A static Holstein distortion of the Hubbard model with exchange on the square lattice of staggered dimers at n = 1

Spin-½ electrons move on an infinite two-dimensional lattice with sites A and B in each cell. Each cell's bonds, with the far end's cell offset in brackets, are of three types:
  α (dimers): A–B, with t = 1, J = 1
  β (between dimers): B–A(1,0), B–A(0,1), with t = 0.3, J = 0.09
  γ (between dimers): B–A(1,1), with t = 0.3, J = 0.09
Each site has four bonds.

  H = Σ_bonds [−t T_ij + J S_i·S_j] + Σ_sites (U/2) q_i²,

with T_ij = Σ_σ (c†_iσ c_jσ + h.c.), q_i = n_i − 1 and S_i the spin at i. Here U = 4. There is n = 1 electron per site, and e is the ground-state energy per site. A static distortion adds u n_i to H on A, and subtracts it on B, at an elastic cost Ku² per site, with |u| ≤ 4. For which K does the minimum of Φ = e(u) + Ku² provably lie at u ≠ 0, and where?

Bounds on e, Φ and |u| are rounded outwards (lower ones down, upper ones up), and the limits on K down. Gaps come from the printed numbers.

Lower bounds come from Anderson's argument. In a symmetry-averaged state equivalent terms have equal means, so one cell of H − μ Σ q_i has the same mean as any cluster operator h with the same total coefficient for each type of term. That mean is at least the lowest level of h over all particle numbers. All sites are equivalent. At u ≠ 0 only the symmetries that keep the distortion count, so some types split. The coefficients are optimized on the sites A00 B00 A01 A11, and then on A00 B00 A01 B01 A10 B10 A11 B11, there with T_ij and S_i·S_j allowed on further pairs, in 14 s a point. Sites are named by position, so B10 is site B of cell (1,0). Upper bounds are from mean-field states or strips in matrix-product states of bond dimension up to 64. The gap between the two is given relative to the energy 0.759 that the undistorted trial state gains over uncorrelated sites, filled at random so as to minimize just the on-site terms. At u = 0 these have energy 0.

At u = 0, with sites numbered from 1 as listed, the coefficients on four sites round to
  h = −T_12 − 0.6 T_23 − 0.3 T_24 + S_1·S_2 + 0.18 S_2·S_3 + 0.09 S_2·S_4 + 0.53 q_1² + 3.49 q_2² − 0.02 q_3².
With 0, 1, 2, … electrons the lowest levels are about 4.00, 0.10, −1.653, −1.665, −1.664, −1.665, −1.653, 0.10, 4.00. The proved minimum gives e ≥ −1.6647/2 ≥ −0.833. A separate certificate, not shown, has less rounded coefficients, and its own minimum over all particle numbers gives −0.832.

At u = 2, the coefficients on four sites, at μ = 0.29, round to
  h = −T_12 − 0.6 T_23 − 0.3 T_24 + S_1·S_2 + 0.18 S_2·S_3 + 0.09 S_2·S_4 + 1.68 q_1² + 0.32 q_3² + 2 q_2² + 1.41 q_1 + 0.3 q_3 − 2.29 q_2.
The levels are about 4.58, −0.04, −2.212, −2.215, −2.217, −2.205, −1.64, 0.04, 3.42. The proved minimum gives e ≥ −2.2170/2 ≥ −1.109. A separate certificate with less rounded coefficients gives −1.108.

The table's other lower bounds, including all those on 8 sites, come from separate certificates that are not shown. Unless stated otherwise, what follows uses the better lower bound in each row.
u | lower bound, 4 sites | lower bound, 8 sites | upper bound | gap
0 | −0.832 | −0.787 | −0.759 | 3.7%
0.25 | −0.853 | −0.790 | – | –
0.5 | −0.862 | −0.799 | −0.770 | 3.8%
1 | −0.901 | −0.839 | −0.807 | 4.2%
1.5 | −0.976 | −0.917 | −0.880 | 4.9%
2 | −1.108 | −1.050 | −1.009 | 5.4%
2.5 | −1.316 | −1.261 | −1.220 | 5.4%
3 | −1.605 | −1.555 | −1.521 | 4.5%
4 | −2.365 | −2.327 | – | –

The lattice distorts if some trial state has Φ below the lower bound at u = 0:
  u = 0.5: −0.770 is too high
  u = 1: (−0.787 + 0.807)/1² proves it for K < 0.020
  u = 1.5: (−0.787 + 0.880)/1.5² proves it for K < 0.041
  u = 2: (−0.787 + 1.009)/2² proves it for K < 0.055
  u = 2.5: (−0.787 + 1.220)/2.5² proves it for K < 0.069
  u = 3: (−0.787 + 1.521)/3² proves it for K < 0.081
So u ≠ 0 for every K < 0.081. The bound from four sites would reach K < 0.076. If the trial energy at u = 0 were exact, the limit would be 0.084.

A symmetry reverses u, and e is concave in u since H is linear in it. So between grid points e lies above the chords of the lower bounds. At K = 0.065 the best trial state has Φ ≤ −1.521 + 0.065 × 3² ≤ −0.936.
range of u | slope of the chord | Φ is at least | verdict
0 to 0.25 | −0.012 | −0.788 | excluded
0.25 to 0.5 | −0.036 | −0.786 | excluded
0.5 to 1 | −0.08 | −0.784 | excluded
1 to 1.5 | −0.156 | −0.777 | excluded
1.5 to 2 | −0.266 | −0.790 | excluded
2 to 2.5 | −0.422 | −0.855 | excluded
2.5 to 3 | −0.588 | −0.970 | possible
3 to 4 | −0.772 | −1.287 | possible
Solving for the crossings, and rounding outwards, leaves 2.83 ≤ |u| ≤ 4.

At K = 0.045, u = 3 gives Φ ≤ −1.116, which leaves 2.89 ≤ |u| ≤ 4. At K = 0.1, u = 0 gives Φ ≤ −0.759, which leaves |u| ≤ 0.8. At K = 0.4, u = 0 gives Φ ≤ −0.759, which leaves |u| ≤ 0.29.